Weighted cluster bounds for the Hubbard model on the two-leg ladder at n = 5/6

Spin-½ electrons move on an infinite one-dimensional lattice with sites A and B in each cell. Each cell's bonds, with the far end's cell offset in brackets, are of two types:
  α (legs): A–A(1), B–B(1), with t = 1
  β (rungs): A–B, with t = 0.5
Each site has three bonds.

  H = −Σ_bonds t T_ij + Σ_sites U d_i,

with T_ij = Σ_σ (c†_iσ c_jσ + h.c.), n_i = n_i↑ + n_i↓ and d_i = n_i↑ n_i↓. Here U = 16. There are n = 5/6 electrons per site, or 5/3 per cell, and e is the ground-state energy per site. How well do clusters of 2 to 8 sites, and stars, bound e from below?

Bounds are rounded outwards (lower ones down, upper ones up), and levels are rounded down unless marked “about”. Unless stated otherwise, gaps and percentages come from the printed numbers.

Single bonds. Sharing each site's terms equally among its bonds writes H − μ Σ n_i, with μ = 1, as a sum of two-site operators h.
  α, 2 per cell: h = −T_12 + (16/3)(d_1 + d_2) − (1/3)(n_1 + n_2). Its covalent and even ionic singlets form [[−2/3, −2], [−2, 14/3]]. With N = 0 to 4 electrons the lowest levels are 0, −4/3, −4/3, 10/3 and 28/3.
  β, 1 per cell: h = −0.5 T_12 + (16/3)(d_1 + d_2) − (1/3)(n_1 + n_2). Its covalent and even ionic singlets form [[−2/3, −1], [−1, 14/3]]. The levels are 0, −5/6, 2 − (1/3)√73 ≥ −0.8481, 23/6 and 28/3.
A cell has ⟨Σ n_i⟩ = 5/3, so e ≥ [2 × (−1.3334) − 0.8481 + 1 × 5/3]/2 ≥ −0.9242.

Stars. Give each site its own terms, with μ = 2, and half of each of its bonds. Its neighbours then enter through a single orbital 2, with hopping ½√(Σt²).
  Σt² = 2 × 1² + 0.5², so h = −0.75 T_12 + 16 d_1 − 2 n_1, with lowest levels 0, −2.25, −2.5234, 5 − 0.25√793 ≥ −2.0401 and 12 for N = 0 to 4.
So e ≥ [2 × (−2.5234) + 2 × 5/3]/2 ≥ −0.8568.

Upper bounds come from trial states. Uncorrelated sites, filled at random so as to minimize just the on-site terms, have energy 0. A Hartree–Fock state (local spins up to 0.42, a net spin of 0.42 per site) gives e ≤ −0.3589. Matrix-product states of bond dimension 16, 40 and 100 give e ≤ −0.4492, −0.4731 and −0.4809. A gap is the distance from a lower bound to −0.4809, relative to the energy 0.4809 gained over the uncorrelated sites.

Anderson's clusters. Averaging a ground state over the lattice's symmetries keeps its energy and gives equivalent terms equal means. All sites are equivalent. So if a cluster operator h has the same total coefficient, for each type of term, as one cell of H − μ Σ n_i, then 2e − (5/3)μ = ⟨h⟩, which is at least the lowest level λ of h over all sectors of particle number and Sᶻ. Each bound has its own best μ, and a cluster's means refer to a mixture of the lowest states of h with the right density. The table gives the lower bound on e when each total is shared equally, and when the shares are optimized. Sites are named by position, so B1 is site B of cell 1.
row | sites | shape | bonds | largest sector | equal weights | optimized | gap | seconds
(a) | A0 B0 A1 | path | 1α 1β | 9 | −0.9024 | −0.7951 | 65% | 0.1
(b) | A0 B0 A1 B1 | 4-ring | 2α 2β | 36 | −0.7144 | −0.7144 | 49% | <0.1
(c) | A0 A1 B1 A2 | star | 2α 1β | 36 | −0.7400 | −0.6283 | 31% | 0.1
(d) | A0 B0 A1 B1 A2 | 4-ring, one dangling site | 3α 2β | 100 | −0.6685 | −0.6050 | 26% | 0.3
(e) | A0 B0 A1 B1 A2 B2 | two 4-rings | 4α 3β | 400 | −0.6135 | −0.5908 | 23% | 0.3
(f) | A0 B0 A1 B1 A2 B2 A3 | two 4-rings, one dangling site | 5α 3β | 1225 | −0.5969 | −0.5606 | 17% | 3
(g) | A0 B0 A1 B1 A2 B2 A3 B3 | three 4-rings | 6α 4β | 4900 | −0.5756 | −0.5435 | 13% | 5
Optimized, (f) with 7 sites beats every equal-weight row. At equal size, optimized (c) beats (b) despite having fewer bonds.

Number the sites as listed, from 1. Row (a) has bonds α 13, β 12. Its optimized weights, at μ = 1.56, round to
  h = −2 T_13 − 0.5 T_12 + 16.12 d_1 + 1.88 d_2 + 14 d_3 − 1.51 n_1 − 0.47 n_2 − 1.14 n_3.
With 0, 1, 2, … electrons the lowest levels are about 0.00, −3.38, −4.189, −4.191, −2.73, 9.83, 25.76. The proved minimum gives e ≥ [−4.1910 + 1.56 × 5/3]/2 = −0.7955. A separate certificate, not shown, has less rounded coefficients, and its own minimum over all particle numbers gives −0.7951.

Row (d) has bonds α 13 24 35, β 12 34. Its optimized weights, at μ = 1.85, round to
  h = −0.9 T_13 − 0.17 T_24 − 0.93 T_35 − 0.16 T_12 − 0.34 T_34 + 7.18 d_1 + 1.68 d_2 + 14.12 d_3 + 1.96 d_4 + 7.06 d_5 − 0.88 n_1 − 0.2 n_2 − 1.62 n_3 − 0.25 n_4 − 0.75 n_5.
The levels are about 0.00, −2.61, −3.76, −4.15, −4.294, −4.293, −2.83, −1.02, 5.03, 11.83, 24.60. The proved minimum gives e ≥ [−4.2940 + 1.85 × 5/3]/2 ≥ −0.6054. A separate certificate with less rounded coefficients gives −0.6050.

Row (e) has bonds α 13 24 35 46, β 12 34 56. Its optimized weights, at μ = 1.51, round to
  h = −2(T_13 + T_24 + T_35 + T_46)/4 − 0.18(T_12 + T_56)/2 − 0.32 T_34 + 15.99(d_1 + d_2 + d_5 + d_6)/4 + 16.01(d_3 + d_4)/2 − 1.41(n_1 + n_2 + n_5 + n_6)/4 − 1.61(n_3 + n_4)/2.
The levels are about 0.00, −1.57, −2.76, −3.28, −3.681, −3.698, −3.57, −0.12, 3.46, 7.29, 11.23, 18.31, 25.96. The proved minimum gives e ≥ [−3.6982 + 1.51 × 5/3]/2 ≥ −0.5908.

Row (g) has bonds α 13 24 35 46 57 68, β 12 34 56 78. In its certificate, at μ = 1.62, h is the sum over rows of the coefficient times the average of the operators.
operators | equal share | mean at equal shares (uncertified) | optimized coefficient, rounded
T_ij on α bonds, total −2:
  T_13, T_24, T_57, T_68 | 2/3 | 0.72 | −1.05
  T_35, T_46 | 1/3 | 0.66 | −0.95
T_ij on β bonds, total −0.5:
  T_12, T_78 | 1/2 | 0.22 | −0.12
  T_34, T_56 | 1/2 | 0.23 | −0.38
d_i, total 32:
  d_1, d_2, d_7, d_8 | 1/2 | 0.01 | 8.63
  d_3, d_4, d_5, d_6 | 1/2 | 0.01 | 23.37
n_i, total −3.24:
  n_1, n_2, n_7, n_8 | 1/2 | 0.88 | −0.81
  n_3, n_4, n_5, n_6 | 1/2 | 0.79 | −2.43
The levels are about 0.00, −1.34, −2.43, −2.97, −3.41, −3.63, −3.787, −3.787, −3.72, −1.79, 0.12, 2.15, 4.18, 8.99, 13.95, 19.60, 25.52. The proved minimum gives e ≥ [−3.7874 + 1.62 × 5/3]/2 = −0.5437. A separate certificate with less rounded coefficients gives −0.5435. Equal weights let ⟨n_1⟩ exceed ⟨n_3⟩ by 0.09, and the optimum brings both to about 0.83.

Reweighting (g) gains 0.0321, or 34% of its gap at equal weights. By the unrounded bounds of separate runs, reweighting only n_i gives 24% of that gain, only d_i gives 10% and only T_ij gives 3%. Reweighting all but n_i gives 19%, all but d_i gives 37% and all but T_ij gives 45%.

The gap 0.0626 of (g) splits among the terms of H by the difference of their uncertified means:
term | coefficient per site | mean in the bound | in the best trial state | part of the gap
T_ij on α bonds | −1 | 0.6495 | 0.5503 | 0.0992
T_ij on β bonds | −0.25 | 0.2300 | 0.2428 | −0.0032
d_i | 16 | 0.0102 | 0.0081 | −0.0336
These approximate parts add up to 0.0624.

Result: −0.5435 ≤ e ≤ −0.4809, a gap of 13%. The lower bound comes from the separate certificate for row (g). The best mean-field energy found, −0.3589, is too high by 0.1220 to 0.1846.